Keeping one direction of a positive remainder for a quadratic-plus-quartic potential in two dimensions

(a) A particle in two dimensions has H = −∇² + V with V = r⁴ − r²/2 (ħ²/2m = 1). E₀ is its lowest energy with angular momentum ℓ = 2. Compare V with a solvable potential, then improve that bound by the Cauchy–Schwarz inequality.
(b) As in (a), with V = r⁴ − 2r².
(c) As in (a), with V = r⁴ − 9r².

Bounds are rounded outwards (lower ones down, upper ones up). Percentages come from the rounded numbers as printed.

(a) Writing ψ = r²e^(2iθ)f(r) makes f a radial function in 6 dimensions, with ∇²f = f″ + 5f′/r and weight r⁵.

With the harmonic potential V₀ = 4r², H₀ has levels eₙ = 2(4n + 6). It has φ = e^(−r²) at energy e₀ = 12 and a gap Δ = 8 above it. The remainder P = V − V₀ + 81/16 is nonnegative,
  V − V₀ + 81/16 = r⁴ − 9r²/2 + 81/16 = (r² − 9/4)² ≥ 0
and dropping it gives E₀ ≥ 12 − 81/16 = 111/16.

Keep instead P ≥ |Pφ⟩⟨Pφ|/⟨P⟩ and H₀ ≥ e₀ + Δ(1 − |φ⟩⟨φ|). Their sum exceeds e₀ by at least the lower eigenvalue δ of a 2 × 2 matrix on the span of φ and Pφ, with trace Δ + ⟨P²⟩/⟨P⟩ and determinant Δ⟨P⟩. Averaging over the normalized φ², ⟨rⁿ⁺²⟩/⟨rⁿ⟩ = (n + 6)/4, so ⟨r²⟩ = 3/2, ⟨r⁴⟩ = 3, ⟨r⁶⟩ = 15/2 and ⟨r⁸⟩ = 45/2. Then
  ⟨P⟩ = ⟨r⁴ − 9r²/2 + 81/16⟩ = 3 − 27/4 + 81/16 = 21/16
  ⟨P²⟩ = ⟨r⁸ − 9r⁶ + 243r⁴/8 − 729r²/16 + 6561/256⟩ = 45/2 − 135/2 + 729/8 − 2187/32 + 6561/256 = 873/256
  trace = 8 + (873/256)/(21/16) = 1187/112 and determinant = 21/2
so E₀ ≥ 111/16 + δ = 111/16 + 1187/224 − √((1187/224)² − 21/2) > 8.043. From above, φ itself gives E₀ ≤ 111/16 + 21/16 = 33/4 = 8.25.

Take f = (1 + r²)φ with φ = e^(−5r²/4), so that f′/φ = −5r³/2 − r/2. Averaging over the normalized φ², ⟨rⁿ⁺²⟩/⟨rⁿ⟩ = (n + 6)/5, so ⟨r²⟩ = 6/5, ⟨r⁴⟩ = 48/25, ⟨r⁶⟩ = 96/25 and ⟨r⁸⟩ = 1152/125. Then
  norm = ⟨r⁴ + 2r² + 1⟩ = 48/25 + 12/5 + 1 = 133/25
  kinetic = ⟨25r⁶/4 + 5r⁴/2 + r²/4⟩ = 24 + 24/5 + 3/10 = 291/10
  potential = ⟨r⁸ + 3r⁶/2 − r²/2⟩ = 1152/125 + 144/25 − 3/5 = 1797/125
and E₀ ≤ (291/10 + 1797/125)/(133/25) = 10869/1330 < 8.173.

So 8.043 ≤ E₀ ≤ 8.173, a gap of 1.6% of the height above the bottom of the well (8.21). Numerically (uncertified) E₀ ≈ 8.1470. On the same scale the lower bounds 6.937 and 8.043 miss it by 15% and 1.3%, and the upper bounds 8.250 and 8.173 by 1.3% and 0.32%. The projection recovers 91% of what dropping P lost.

(b) With the harmonic potential V₀ = 4r², H₀ has levels eₙ = 2(4n + 6). It has φ = e^(−r²) at energy e₀ = 12 and a gap Δ = 8 above it. The remainder P = V − V₀ + 9 is nonnegative,
  V − V₀ + 9 = r⁴ − 6r² + 9 = (r² − 3)² ≥ 0
and dropping it gives E₀ ≥ 12 − 9 = 3.

Averaging over the normalized φ², ⟨rⁿ⁺²⟩/⟨rⁿ⟩ = (n + 6)/4, so ⟨r²⟩ = 3/2, ⟨r⁴⟩ = 3, ⟨r⁶⟩ = 15/2 and ⟨r⁸⟩ = 45/2. Then
  ⟨P⟩ = ⟨r⁴ − 6r² + 9⟩ = 3 − 9 + 9 = 3
  ⟨P²⟩ = ⟨r⁸ − 12r⁶ + 54r⁴ − 108r² + 81⟩ = 45/2 − 90 + 162 − 162 + 81 = 27/2
  trace = 8 + (27/2)/3 = 25/2 and determinant = 24
so E₀ ≥ 3 + δ = 3 + 25/4 − √((25/4)² − 24) = 37/4 − √241/4 > 5.368. From above, φ itself gives E₀ ≤ 3 + 3 = 6.

Take f = (1 + 2r²)φ with φ = e^(−5r²/4), so that f′/φ = 3r/2 − 5r³. Averaging over the normalized φ², ⟨rⁿ⁺²⟩/⟨rⁿ⟩ = (n + 6)/5, so ⟨r²⟩ = 6/5, ⟨r⁴⟩ = 48/25, ⟨r⁶⟩ = 96/25 and ⟨r⁸⟩ = 1152/125. Then
  norm = ⟨4r⁴ + 4r² + 1⟩ = 192/25 + 24/5 + 1 = 337/25
  kinetic = ⟨25r⁶ − 15r⁴ + 9r²/4⟩ = 96 − 144/5 + 27/10 = 699/10
  potential = ⟨4r⁸ − 4r⁶ − 7r⁴ − 2r²⟩ = 4608/125 − 384/25 − 336/25 − 12/5 = 708/125
and E₀ ≤ (699/10 + 708/125)/(337/25) = 18891/3370 < 5.606.

So 5.368 ≤ E₀ ≤ 5.606, a gap of 3.6% of the height above the bottom of the well (6.56). Numerically (uncertified) E₀ ≈ 5.5608. On the same scale the lower bounds 3.000 and 5.368 miss it by 39% and 2.9%, and the upper bounds 6.000 and 5.606 by 6.7% and 0.69%. The projection recovers 92% of what dropping P lost.

(c) With the harmonic potential V₀ = r², H₀ has levels eₙ = 4n + 6. It has φ = e^(−r²/2) at energy e₀ = 6 and a gap Δ = 4 above it. The remainder P = V − V₀ + 25 is nonnegative,
  V − V₀ + 25 = r⁴ − 10r² + 25 = (r² − 5)² ≥ 0
and dropping it gives E₀ ≥ 6 − 25 = −19.

Averaging over the normalized φ², ⟨rⁿ⁺²⟩/⟨rⁿ⟩ = (n + 6)/2, so ⟨r²⟩ = 3, ⟨r⁴⟩ = 12, ⟨r⁶⟩ = 60 and ⟨r⁸⟩ = 360. Then
  ⟨P⟩ = ⟨r⁴ − 10r² + 25⟩ = 12 − 30 + 25 = 7
  ⟨P²⟩ = ⟨r⁸ − 20r⁶ + 150r⁴ − 500r² + 625⟩ = 360 − 1200 + 1800 − 1500 + 625 = 85
  trace = 4 + 85/7 = 113/7 and determinant = 28
so E₀ ≥ −19 + δ = −19 + 113/14 − √((113/14)² − 28) > −17.03. From above, φ itself gives E₀ ≤ −19 + 7 = −12.

Take f = φ = r⁶ e^(−r²), so that f′/φ = 6/r − 2r. Averaging over the normalized φ², ⟨rⁿ⁺²⟩/⟨rⁿ⟩ = (n + 18)/4, so ⟨1/r²⟩ = 1/4, ⟨r²⟩ = 9/2 and ⟨r⁴⟩ = 45/2. Then
  kinetic = ⟨4r² − 24 + 36/r²⟩ = 18 − 24 + 9 = 3
  potential = ⟨r⁴ − 9r²⟩ = 45/2 − 81/2 = −18
and E₀ ≤ 3 − 18 = −15.

So −17.03 ≤ E₀ ≤ −15.00, a gap of 40% of the height above the bottom of the well (5.12). Numerically (uncertified) E₀ ≈ −15.134. On the same scale the lower bounds −19.00 and −17.03 miss it by 76% and 37%, and the upper bounds −12.00 and −15.00 by 61% and 2.6%. The projection recovers 51% of what dropping P lost. Temple's inequality can't use this φ and this gap, because ⟨P⟩ ≥ Δ.